Heisenberg square-lattice fragment of seven spins with a staggered mode

With Pauli matrices X, Y, Z, and no cut-off on the quanta, whose energy is the unit,
H = h + a†a + gV(a + a†), g = 0.2,
h = 0.5(X₁X₂ + Y₁Y₂ + Z₁Z₂ + X₂X₃ + Y₂Y₃ + Z₂Z₃ + X₃X₄ + Y₃Y₄ + Z₃Z₄ + X₄X₅ + Y₄Y₅ + Z₄Z₅ + X₄X₇ + Y₄Y₇ + Z₄Z₇ + X₅X₆ + Y₅Y₆ + Z₅Z₆ + X₆X₇ + Y₆Y₇ + Z₆Z₇),
V = Z₁ − Z₂ + Z₃ − Z₄ + Z₅ − Z₆ + Z₇.
Enclose the lowest energy E.

Bounds are rounded outwards (lower ones down, upper ones up). Gaps come from the printed numbers.

h has the lowest level −6.291. With |A|² = A†A, dropping |a + gV|² leaves h − 0.04V² ≥ −7.320, where
V² = 7 − 2(Z₁Z₂ − Z₁Z₃ + Z₁Z₄ − Z₁Z₅ + Z₁Z₆ − Z₁Z₇ + Z₂Z₃ − Z₂Z₄ + Z₂Z₅ − Z₂Z₆ + Z₂Z₇ + Z₃Z₄ − Z₃Z₅ + Z₃Z₆ − Z₃Z₇ + Z₄Z₅ − Z₄Z₆ + Z₄Z₇ + Z₅Z₆ − Z₅Z₇ + Z₆Z₇).
The bound ignores the commutators
C = [h, V] = 2i(X₁Y₂ − Y₁X₂ − X₂Y₃ + Y₂X₃ + X₃Y₄ − Y₃X₄ − X₄Y₅ + Y₄X₅ − X₄Y₇ + Y₄X₇ + X₅Y₆ − Y₅X₆ − X₆Y₇ + Y₆X₇),
D = [V, C] = −8(X₁X₂ + Y₁Y₂ + X₂X₃ + Y₂Y₃ + X₃X₄ + Y₃Y₄ + X₄X₅ + Y₄Y₅ + X₄X₇ + Y₄Y₇ + X₅X₆ + Y₅Y₆ + X₆X₇ + Y₆Y₇),
C†C = 56 − 8(Z₁Z₂ − X₁X₃ − Y₁Y₃ + Z₂Z₃ − X₂X₄ − Y₂Y₄ + Z₃Z₄ − X₃X₅ − Y₃Y₅ − X₃X₇ − Y₃Y₇ + Z₄Z₅ + Z₄Z₇ + Z₅Z₆ + Z₆Z₇) + 16(X₄X₆ + Y₄Y₆ + X₅X₇ + Y₅Y₇) + 8(X₁Y₂X₃Y₄ − X₁Y₂Y₃X₄ − Y₁X₂X₃Y₄ + Y₁X₂Y₃X₄ − X₁Y₂X₄Y₅ + X₁Y₂Y₄X₅ + Y₁X₂X₄Y₅ − Y₁X₂Y₄X₅ − X₁Y₂X₄Y₇ + X₁Y₂Y₄X₇ + Y₁X₂X₄Y₇ − Y₁X₂Y₄X₇ + X₁Y₂X₅Y₆ − X₁Y₂Y₅X₆ − Y₁X₂X₅Y₆ + Y₁X₂Y₅X₆ − X₁Y₂X₆Y₇ + X₁Y₂Y₆X₇ + Y₁X₂X₆Y₇ − Y₁X₂Y₆X₇ + X₂Y₃X₄Y₅ − X₂Y₃Y₄X₅ − Y₂X₃X₄Y₅ + Y₂X₃Y₄X₅ + X₂Y₃X₄Y₇ − X₂Y₃Y₄X₇ − Y₂X₃X₄Y₇ + Y₂X₃Y₄X₇ − X₂Y₃X₅Y₆ + X₂Y₃Y₅X₆ + Y₂X₃X₅Y₆ − Y₂X₃Y₅X₆ + X₂Y₃X₆Y₇ − X₂Y₃Y₆X₇ − Y₂X₃X₆Y₇ + Y₂X₃Y₆X₇ + X₃Y₄X₅Y₆ − X₃Y₄Y₅X₆ − Y₃X₄X₅Y₆ + Y₃X₄Y₅X₆ − X₃Y₄X₆Y₇ + X₃Y₄Y₆X₇ + Y₃X₄X₆Y₇ − Y₃X₄Y₆X₇ − X₄X₅Y₆Y₇ − X₄Y₅Y₆X₇ − Y₄X₅X₆Y₇ − Y₄Y₅X₆X₇) + 16(X₄Y₅X₆Y₇ + Y₄X₅Y₆X₇).

Eigenstates have ⟨[H, Va]⟩ = ⟨(C − V)a − gV²⟩ = 0. Adding cg times this and its adjoint turns the square into |a + g(1 − c)V − gcC|², and leaves h − g²[(1 + c²)V² − c(1 − c)D + c²C†C]. Its lowest level, a lower bound on E for any c, is at least −7.226 at c = 0.05, −7.168 at 0.1, −7.148 at 0.15, −7.167 at 0.2 and −7.228 at 0.25 (near the best of eleven values tried, 60 ms in all). For c = 0.15 the operator is
h − 0.0409V² + 0.0051D − 0.0009C†C.

The adiabatic bound works with the coordinate q = (a + a†)/2 instead. The zero-point energy of an oscillator of frequency κ gives a†a ≥ (1 − κ²)q² − (1 − κ)/2, and what is left can be minimized at each q. The lowest level of h + 0.4qV is concave in q, so it lies above its chords, and its slope is at most 2.8 in size. At q = 0, ±0.2, …, ±1.6 it is at least −6.291, −6.531, −6.836, −7.189, −7.578, −7.996, −8.434, −8.889, −9.357. With κ = 0.2 the worst piece is −5.806 − 2.19q + 0.96q² − 0.4, at q ≈ 1.141, so E ≥ −7.455. A finer and wider grid gives −7.453 at κ = 0.2, and a coherent state at q = 1.1 gives E ≤ −7.001.

Ritz gives −6.679 with 1 quantum, −6.882 with 2, −7.033 with 4 and −7.05970 with 8. From below, E ≥ x if every 128×128 pivot Fₙ = h + n − x − (n + 1)g²VFₙ₊₁⁻¹V is positive, where a completed square shows Fₙ ≥ n/2 for large n. With that and Ritz at 21 quanta, E is in [−7.0598100, −7.0598099] (0.3 s). Relative to the shift from h's level (≈ 0.769) the gaps are 34% (square), 11% (commutator) and 51% (adiabatic).

uncertified means | h | V² | D | C†C
lowest level at c = 0 | −6.08 | 31.02 | 55.87 | 81.04
at c = 0.15 | −5.97 | 33.36 | 52.21 | 86.39
Ritz state, with ⟨a†a⟩ ≈ 1.1 | −5.85 | 34.41 | 49.39 | 100.50

As g varies, with the lower bounds on the left:
g | square | commutator (c) | adiabatic (κ) | E | coherent state
0.05 | −6.343 | −6.327 (0.2) | −6.440 (0.85) | [−6.319, −6.318] | −6.307
0.1 | −6.509 | −6.448 (0.2) | −6.646 (0.6) | [−6.415, −6.414] | −6.374
0.15 | −6.817 | −6.697 (0.2) | −6.952 (0.35) | [−6.628, −6.627] | −6.562
0.2 | −7.320 | −7.148 (0.15) | −7.453 (0.2) | [−7.060, −7.059] | −7.001
0.3 | −9.133 | −8.962 (0.1) | −9.348 (0.05) | [−8.890, −8.889] | −8.862
0.4 | −12.157 | −12.030 (0.05) | −12.456 (0.05) | [−11.975, −11.974] | −11.961